Stability against breakup of charges (−1, +2, −1, −1) of masses (5, 2, 1.5, 1)

Four point charges move in continuous three-dimensional space, with H = Σ pᵢ²/2mᵢ + Σᵢ<ⱼ qᵢqⱼ/rᵢⱼ and ħ = 1. Particles 1 to 4 have charges −1, +2, −1, −1 and masses 5, 2, 1.5, 1. E is the bottom of the spectrum, at zero total momentum. Labels such as 12 name groups of particles. Is there a bound state, and by how much?

All bounds are rounded outwards (lower ones down, upper ones up). Percentages come from the printed numbers and, except the first trial function's, are rounded down.

By the HVZ theorem the continuum starts at the lowest breakup into two fragments. A trial energy proves binding only against lower bounds on those. A fragment with no attraction counts as 0, and a pair with attraction −g/r and ν = 1/mᵢ + 1/mⱼ has −g²/(2ν). Triples are bounded below by a verified local energy (Barta) or by their pairs. Upper bounds come from Gaussians or from their own breakups. Rounded outwards:
12: g = 2, ν = 0.7, energy [−2.857143, −2.857142]
23: g = 2, ν = 7/6, energy [−1.714286, −1.714285]
24: g = 2, ν = 1.5, energy [−1.333334, −1.333333]
123: [−3.521720, −3.513196], at least 22% below its pair 12
124: [−3.320960, −3.312476], at least 15% below its pair 12
234: [−2.244260, −2.239389], at least 30% below its pair 23

The breakups are:
fragments | their charges | energy
123 + 4 | 0, −1 | [−3.521720, −3.513196]
124 + 3 | 0, −1 | [−3.320960, −3.312476]
12 + 34 | +1, −2 | [−2.857143, −2.857142]
234 + 1 | 0, −1 | [−2.244260, −2.239389]
14 + 23 | −2, +1 | [−1.714286, −1.714285]
13 + 24 | −2, +1 | [−1.333334, −1.333333]
134 + 2 | −3, +2 | 0
The lowest is 123 + 4.

A first trial function is exp(−Σ aᵢⱼrᵢⱼ²), with a₁₂ = 2.2, a₂₃ = 0.28, a₂₄ = 0.0034 and the rest zero. Its kinetic energy is (3/2)Σaν ≈ (3/2)(2.2 × 0.7 + 0.28 × 7/6 + 0.0034 × 1.5) ≈ 2.81. Each ⟨1/r⟩ is √(8/(πΩ)), where Ω is the pair's resistance in a network of conductances aᵢⱼ: Ω₁₂ = 0.4545, Ω₁₃ = 4.026, Ω₁₄ = 294.6, Ω₂₃ = 3.571, Ω₂₄ = 294.1, Ω₃₄ = 297.7. The potential energy is −2 × 2.367 + 0.7953 + 0.09297 − 2 × 0.8445 − 2 × 0.09305 + 0.09249 ≈ −5.63. The total, about −2.82, is 20% short of −3.521720.

Sums of such Gaussians, with every aᵢⱼ locally optimized as a random search adds terms, under a growing cap on their widths, give in ball arithmetic the upper bounds U. Margins are relative, and rounded down.
Gaussians | U | margin below −3.521720 | below −3.513196 (no proof) | seconds
1 | −2.9046 | −17.6% | −17.4% | 0.07
3 | −3.3715 | −4.27% | −4.04% | 0.2
8 | −3.4911 | −0.870% | −0.629% | 0.6
20 | −3.511128 | −0.301% | −0.0589% | 1.2
60 | −3.512947 | −0.250% | −0.00709% | 3.4
200 | −3.513119 | −0.245% | −0.00220% | 13

The best U stays 7.7×10⁻⁵ above the fragments' upper bound, with ⟨r₃₄⟩ = 98 in the last trial state. So no binding is found, though these bounds don't exclude it. A separate splitting of H into triples gives E ≥ −3.581, so the binding energy is at most 0.0679.